The order of the low levels of Li₂H₂⁶⁺ (centred triangle, R = 1.25 bohr)

Two electrons move in the continuum around fixed nuclei: Li(2), H(1) and H(2) form an equilateral triangle, at a distance R from Li(1) at its centre, where R = 1.25. In atomic units Ĥ = h₁ + h₂ + 1/r₁₂, with h = −∇²/2 − 3/r_Li(1) − 3/r_Li(2) − 1/r_H(1) − 1/r_H(2). Energies omit the nuclear repulsion, 2·3/1.25 + 9/1.25 + 1/2.165 + 2·3/2.165 ≈ 15.233. The point group is C2v, with Li(1) at (0, 0, −0.31), Li(2) at (0, 0, 0.94), H(1) at (0, 1.08, −0.94) and H(2) at (0, −1.08, −0.94). Levels are numbered 1¹A₁, 2¹A₁, … in each sector. How much of their order can be proved?

Bounds are rounded outwards (lower ones down, upper ones up). Gaps come from the printed numbers.

The states of h below −1.63 are counted by the eigenvalues above 1 of its Birman–Schwinger kernel. Expanding that in 2024 Sturmians, with a bound on the rest, shows that eigenvalue number 28 is at most 0.979, so there are only 27: 12×a₁ + 6×b₂ + 6×b₁ + 3×a₂. Gaussian orbitals |i⟩ approximate those, and 2×b₁ + 3×a₁ + b₂ more allow for correlation. Bounds on their residuals prove h ≥ Σ eᵢ|i⟩⟨i| − 1.63(1 − P), where P projects on all 33. These are the main ones used below, with their radius about the centre of charge, their mean inverse distance from each kind of centre (which shows where they sit) and their e:

orbital | √⟨r²⟩ | ⟨1/r_Li(1)⟩ | ⟨1/r_Li(2)⟩ | ⟨1/r_H(1)⟩ | e
1a₁ | 0.704 | 2.49 | 1.32 | 0.71 | −8.721
2a₁ | 0.989 | 1.46 | 2.57 | 0.57 | −7.495
1b₂ | 1.26 | 1.01 | 0.72 | 0.86 | −4.685
1b₁ | 1.23 | 0.99 | 0.83 | 0.59 | −4.367
3a₁ | 1.5 | 1.05 | 0.59 | 0.94 | −4.205
4a₁ | 1.4 | 1.02 | 0.98 | 0.61 | −3.682
2b₂ | 1.6 | 0.71 | 0.83 | 0.74 | −3.482

Without repulsion a configuration has its bare energy, the sum of its e. A state with an electron outside P is only known to lie above −8.721 − 1.63 = −10.351, a ceiling on every bound from these orbitals. Bazley's projection restores part of the repulsion: by Cauchy–Schwarz, 1/r₁₂ is at least the operator that is (Q r₁₂ Q)⁻¹ on a set Q of configurations and 0 elsewhere, so that replacement lowers every level. Here Q holds all 1089 products, and the true Ĥ in the same space gives upper bounds (37 s). Each gap is relative to the level's distance below the one-electron ion at −8.715.

level | leading configuration (uncertified) | its bare energy | lower | upper | gap
1¹A₁ | (1a₁)² 90% | −8.721 − 8.721 = −17.442 | −16.172 | −16.084 | 1.2%
1³A₁ | 1a₁ 2a₁ over 99% | −8.721 − 7.495 = −16.216 | −15.422 | −15.395 | 0.40%
2¹A₁ | 1a₁ 2a₁ 88% | −8.721 − 7.495 = −16.216 | −14.783 | −14.608 | 3.0%
3¹A₁ | (2a₁)² 90% | −7.495 − 7.495 = −14.990 | −13.616 | −13.441 | 3.7%
1³B₂ | 1a₁ 1b₂ 98% | −8.721 − 4.685 = −13.406 | −12.646 | −12.599 | 1.2%
1¹B₂ | 1a₁ 1b₂ 96% | −8.721 − 4.685 = −13.406 | −12.556 | −12.460 | 2.6%
1³B₁ | 1a₁ 1b₁ 98% | −8.721 − 4.367 = −13.088 | −12.297 | −12.270 | 0.76%
2³A₁ | 1a₁ 3a₁ 97% | −8.721 − 4.205 = −12.926 | −12.235 | −12.206 | 0.83%
1¹B₁ | 1a₁ 1b₁ 96% | −8.721 − 4.367 = −13.088 | −12.189 | −12.132 | 1.7%
4¹A₁ | 1a₁ 3a₁ 92% | −8.721 − 4.205 = −12.926 | −12.131 | −12.062 | 2.1%
3³A₁ | 1a₁ 4a₁ 95% | −8.721 − 3.682 = −12.403 | −11.666 | −11.621 | 1.5%
2¹B₂ | 1a₁ 2b₂ 62% | −8.721 − 3.482 = −12.203 | −11.604 | −11.570 | 1.2%
5¹A₁ | 1a₁ 4a₁ 83% | −8.721 − 3.682 = −12.403 | −11.594 | −11.506 | 3.2%
2³B₂ | 1a₁ 2b₂ 71% | −8.721 − 3.482 = −12.203 | −11.585 | −11.551 | 1.2%
3³B₂ | 2a₁ 1b₂ 70% | −7.495 − 4.685 = −12.180 | −11.449 | −11.408 | 1.5%
3¹B₂ | 2a₁ 1b₂ 60% | −7.495 − 4.685 = −12.180 | −11.380 | −11.308 | 2.8%

The same calculation puts every other level at −11.304 or above, so exactly 9·1 + 7·3 = 30 states lie lower, counting each level's spin and spatial degeneracy. The proved order is 1¹A₁ < 1³A₁ < 2¹A₁ < 3¹A₁ < 1³B₂ < 1¹B₂ < 1³B₁ < 2³A₁ < 1¹B₁ < 4¹A₁ < 3³A₁ < {2¹B₂, 5¹A₁, 2³B₂} < 3³B₂ < 3¹B₂, with overlapping enclosures in braces. Repulsion puts 2³A₁ below 1¹B₁, although 1a₁ 3a₁ starts 0.162 above 1a₁ 1b₁.

Separate Temple–Lehmann bounds with correlated Gaussians narrow 1¹A₁ to [−16.091498, −16.091381], 1³A₁ to [−15.3963360, −15.3963054] and 1³B₂ to [−12.605715, −12.605114].

Where one configuration makes up at least half of both a triplet and a singlet of the same symmetry, the best of these enclosures test Hund's rule. The means are those of the pure configuration in each spin:

configuration | levels | ⟨r₁₂⟩ | ⟨1/r₁₂⟩ | singlet − triplet | lower level
1a₁ 2a₁ | 1³A₁, 2¹A₁ | 1.36, 0.856 | 0.817, 1.67 | [0.6133054, 0.7883360] | triplet
1a₁ 1b₂ | 1³B₂, 1¹B₂ | 1.41, 1.27 | 0.828, 1.01 | [0.049114, 0.145715] | triplet
1a₁ 1b₁ | 1³B₁, 1¹B₁ | 1.39, 1.25 | 0.844, 1.03 | [0.081, 0.165] | triplet
1a₁ 3a₁ | 2³A₁, 4¹A₁ | 1.57, 1.52 | 0.747, 0.933 | [0.075, 0.173] | triplet
1a₁ 4a₁ | 3³A₁, 5¹A₁ | 1.46, 1.43 | 0.806, 0.964 | [0.027, 0.160] | triplet
1a₁ 2b₂ | 2³B₂, 2¹B₂ | 1.65, 1.63 | 0.704, 0.756 | [−0.053, 0.015] | undecided
2a₁ 1b₂ | 3³B₂, 3¹B₂ | 1.58, 1.56 | 0.743, 0.805 | [0.028, 0.141] | triplet